Six particles with gravity in two dimensions: the lowest level of each permutation symmetry

Six particles of equal mass move in the two-dimensional continuum at zero total momentum, with H = Σpᵢ²/2m + Σv(rᵢⱼ) over 15 pairs and v(r) = −1/r. Units are ħ = m = 1. Functions of their positions are sorted by Young diagrams, from the symmetric [6] to the antisymmetric [1,1,1,1,1,1]. Bound the bottom E of the spectrum for each diagram. Which orderings follow?

Bounds are rounded outwards (lower ones down, upper ones up). Gaps come from the printed numbers.

Pairs. At zero total momentum H is the sum over pairs of ap² + v with a = 2/6 (Hall–Post), so an even pair is above that operator's lowest even level, and an odd pair above its lowest odd one (0 if there is none). These are at least −3 and −1/3. On average, even pairs outnumber odd ones by the diagram's content, Σ(column − row).
Stars. H is also half the sum, over each choice of a central particle, of the others moving independently around it in ap² + v with a = 1/5 (Lévy-Leblond). They must fill its levels as if each column of the diagram were one kind of fermion. Let Fₙ be the sum of the lowest n states; labels such as 1p count the levels within a partial wave. A column of length n then contributes [(6 − n)Fₙ + nFₙ₋₁]/2. The lowest states are at or above −5 (1s), −5/9 (2s, 1p ×2) and −1/5 (3s).
diagram | content | even, odd pairs | pairs: E ≥
[6] | 15 | 15, 0 | −45.00
[5,1] | 9 | 12, 3 | −37.00
[4,2] | 5 | 10, 5 | −31.67
[4,1,1] | 3 | 9, 6 | −29.00
[3,3] | 3 | 9, 6 | −29.00
[3,2,1] | 0 | 7.5, 7.5 | −25.00
[3,1,1,1] | −3 | 6, 9 | −21.00
[2,2,2] | −3 | 6, 9 | −21.00
[2,2,1,1] | −5 | 5, 10 | −18.34
[2,1,1,1,1] | −9 | 3, 12 | −13.00
[1,1,1,1,1,1] | −15 | 0, 15 | −5.00
Stars beat pairs for none of these; for [1,1,1,1,1,1] they give 3 F₅ ≥ −20.60.

Upper bounds come from one determinant for each column, a product that has exactly that symmetry because the columns fill nested sets of oscillator orbitals, the lowest being exp(−r²/2s), filled in the order x, y, xx, xy, …. With Q quanta, their internal kinetic energy is (Q + 5)/2s, and their potential energy is a sum of Talmi integrals Iₖ, the means of v in the densities r²ᵏ exp(−r²/2s). As v is concave in r², any tangent α + λr² lies above it, and that solvable problem bounds E from the same side (envelope theory). The gap to the best lower bound is relative to the size of the lower bound.
diagram | Q | ⟨V⟩ | s | E ≤ | envelope: E ≤ | gap
[6] | 0 | 15I₀ | 0.0707 | −35.34 | −11.24 | 21%
[5,1] | 1 | 12I₀ + 3I₁ | 0.126 | −23.85 | −7.81 | 36%
[4,2] | 2 | (39/4)I₀ + (9/2)I₁ + (3/4)I₂ | 0.207 | −16.92 | −5.73 | 47%
[4,1,1] | 2 | 9I₀ + 6I₁ | 0.217 | −16.15 | −5.73 | 44%
[3,3] | 3 | (33/4)I₀ + (9/2)I₁ + (9/4)I₂ | 0.317 | −12.63 | −4.39 | 56%
[3,2,1] | 3 | 7I₀ + 7I₁ + I₂ | 0.345 | −11.61 | −4.39 | 54%
[3,1,1,1] | 4 | (23/4)I₀ + (35/4)I₁ − (7/4)I₂ + (9/4)I₃ | 0.498 | −9.02 | −3.47 | 57%
[2,2,2] | 4 | 5I₀ + 8I₁ + 2I₂ | 0.542 | −8.29 | −3.47 | 61%
[2,2,1,1] | 5 | (69/16)I₀ + (153/16)I₁ − (33/16)I₂ + (51/16)I₃ | 0.733 | −6.81 | −2.81 | 63%
[2,1,1,1,1] | 6 | (21/8)I₀ + (93/8)I₁ − (33/8)I₂ + (39/8)I₃ | 1.09 | −5.05 | −2.32 | 61%
[1,1,1,1,1,1] | 8 | 15I₁ − 9I₂ + 9I₃ | 2.24 | −2.90 | −1.66 | 42%

What follows. The bounds order 24 of the 55 pairs of diagrams, through chains of these steps: [6] is below [4,2], [4,1,1], [3,3], [3,2,1], [3,1,1,1], [2,2,2] and [2,2,1,1]; [5,1] is below [3,1,1,1], [2,2,2], [2,2,1,1] and [2,1,1,1,1]; [4,2] and [4,1,1] are below [2,1,1,1,1]; [3,3], [3,2,1], [3,1,1,1], [2,2,2], [2,2,1,1] and [2,1,1,1,1] are below [1,1,1,1,1,1].